Magnetization steps of spins 3/2 on a 12-site fragment of the triangular lattice

All 12 sites have spin s = 3/2. H = Σ J Sᵢ·Sⱼ over 15 bonds:
J = 1 on 1–2, 2–5, 2–6, 3–8, 3–9, 4–5, 4–10, 5–6, 5–10, 6–7, 7–8, 7–11, 8–9, 8–11, 11–12
Bound the lowest energy E(S) of each total spin. With M the total Sᶻ, which M are provably the ground state's in H − hM?

Bounds on E(S) are rounded outwards (lower ones down, upper ones up), and the largest ε is rounded up. Gaps, steps and percentages come from the printed numbers.

The polarized state has E(18) = 15×2.25 = 33.75. A magnon Σ uᵢS⁻ᵢ lowers this by ε if εuᵢ = Σⱼ J sⱼ(uᵢ − uⱼ). Here Σⱼ J sⱼ is 1.5 on {1,12}, 4.5 on {2,6,7,11}, 3 on {3,4,9,10} and 6 on {5,8}, which leads to ε(ε − 9/2)²(ε⁴ − (33/2)ε³ + (351/4)ε² − (1323/8)ε + 729/8)(ε⁵ − (39/2)ε⁴ + (513/4)ε³ − (2565/8)ε² + (2025/8)ε − 729/16) = 0. The largest ε is just under 7.9262. With each spin split into 2s spins 1/2, magnons are bosons whose hard cores and SᶻSᶻ repulsion (J > 0) only raise the energy, so E(18 − k) ≥ 33.75 − 7.9262k, and ε is the saturation field.

For S = 12, split H − 4.5M into solvable pieces, whose minima add up to a lower bound. S(A) sums the spins on the sites A, and a ⊗ b → c gives the sizes of two spins and of their sum. M′ is a piece's own M:
  S₁·S₂ − 3M′ is least at 3/2 ⊗ 3/2 → 2: −0.75 − 3×2 = −6.75; likewise S₁₁·S₁₂
  S₆·S₇ − 3M′ is least at 3/2 ⊗ 3/2 → 2: −0.75 − 3×2 = −6.75
  0.5 S(2,5,6)² − 1.5M′ is least at spin 1/2: 0.5×0.75 − 1.5×(1/2) = −0.375; likewise S(7,8,11)²
  0.5 S(3,8,9)² − 3M′ is least at spin 5/2: 0.5×8.75 − 3×(5/2) = −3.125; likewise S(4,5,10)²
The pieces' fields total 3 on 1, 3, 4, 9, 10, 12; 3 + 1.5 = 4.5 on 2, 5, 6, 7, 8, 11. The field missing on single spins costs at most 6×1.5×(3/2) = 13.5. Subtract the squares' s(s+1) terms, 22.5. The sum is −2×6.75 − 6.75 − 2×0.375 − 2×3.125 − 13.5 − 22.5 = −63.25, so at M = S, E(S) ≥ −63.25 + 4.5S.

A moment bound minimizes ⟨H⟩ requiring only ⟨O†O⟩ ≥ 0 for spin polynomials O of a given degree (at degree 3, scalars and vectors on connected sites), and that S² acts as S(S+1) in the moments used. From degree 2 it also uses two facts about a sector's lowest state: ⟨[H, Sᵢ·Sⱼ×Sₖ]⟩ = 0, and ⟨[O, [H, O]]⟩ ≥ 0 for O = Σ c Sᵢ·Sⱼ. At S = 12 the sizes are 26 (<0.1 s), 654 (0.9 s) and 1607 (3 s) moments. Certified bounds on E(S), with the pieces retuned for each S:
S | multiplets | magnons ≥ | pieces ≥ | degree 1 ≥ | degree 2 ≥ | degree 3 ≥ | trial ≤
17 | 11 | 25.823 | 25.125 | 7.468 | 25.599 | 25.823 | 25.824
16 | 66 | 17.897 | 16.500 | 1.166 | 18.033 | 18.176 | 18.189
15 | 286 | 9.971 | 9.100 | −4.286 | 11.041 | 11.202 | 11.343
14 | 989 | 2.045 | 2.150 | −9.077 | 4.628 | 4.805 | 4.851
13 | 2871 | −5.881 | −3.750 | −13.305 | −1.186 | −0.999 | −0.812
12 | 7216 | −13.808 | −9.250 | −16.973 | −6.343 | −6.158 | −6.127
11 | 16,016 | −21.734 | −13.750 | −20.086 | −10.599 | −10.241 | −10.046
10 | 31,812 | −29.660 | −17.750 | −22.664 | −14.157 | −13.735 | −13.496
9 | 57,068 | −37.586 | −20.250 | −24.751 | −17.110 | −16.669 | −16.395
8 | 93,016 | −45.512 | −22.250 | −26.551 | −19.534 | −19.067 | −18.744
7 | 138,216 | −53.439 | −24.250 | −28.151 | −21.608 | −21.087 | −20.611
6 | 187,396 | −61.365 | −26.250 | −29.551 | −23.404 | −22.863 | −22.228
5 | 231,308 | −69.291 | −27.750 | −30.751 | −24.939 | −24.400 | −23.842
4 | 258,192 | −77.217 | −29.250 | −31.751 | −26.214 | −25.698 | −25.095
3 | 256,816 | −85.143 | −30.250 | −32.551 | −27.220 | −26.751 | −26.122
2 | 220,286 | −93.070 | −31.250 | −33.151 | −27.948 | −27.538 | −27.031
1 | 149,226 | −100.996 | −32.250 | −33.551 | −28.394 | −28.028 | −27.661
0 | 52,844 | −108.922 | −32.250 | −33.751 | −28.562 | −28.197 | −27.860

Relative to the spectrum's width, about 33.75 + 27.86 = 61.61, the worst gaps to the trial energies are 132% for magnons (at S = 0), 7.4% for pieces (at S = 1), 30% for degree 1 (at S = 17), 1.9% for degree 2 (at S = 6) and 1.0% for degree 3 (at S = 6).

M = S is lowest wherever its trial energy − hS is below the lower bound − hS′ of every other spin S′. That proves these steps below saturation:
  M = 10 between h = −13.496 + 16.669 = 3.173 and −10.241 + 13.496 = 3.255
  M = 11 between h = −10.046 + 13.735 = 3.689 and −6.158 + 10.046 = 3.888
  M = 12 between h = −6.127 + 10.241 = 4.114 and −0.999 + 6.127 = 5.128
  M = 13 between h = −0.812 + 6.158 = 5.346 and 4.805 + 0.812 = 5.617
  M = 14 between h = 4.851 + 0.999 = 5.85 and 11.202 − 4.851 = 6.351
  M = 15 between h = 11.343 − 4.805 = 6.538 and 18.176 − 11.343 = 6.833
  M = 16 between h = 18.189 − 11.202 = 6.987 and 25.823 − 18.189 = 7.634
  M = 17 between h = 25.824 − 18.176 = 7.648 and 33.75 − 25.824 = 7.926
The widest of these, at 2/3 of the full M, spans 13% of the saturation field. The table leaves M = 0, 1, 2, 3, 4, 5, 6, 7, 8 and 9 undecided.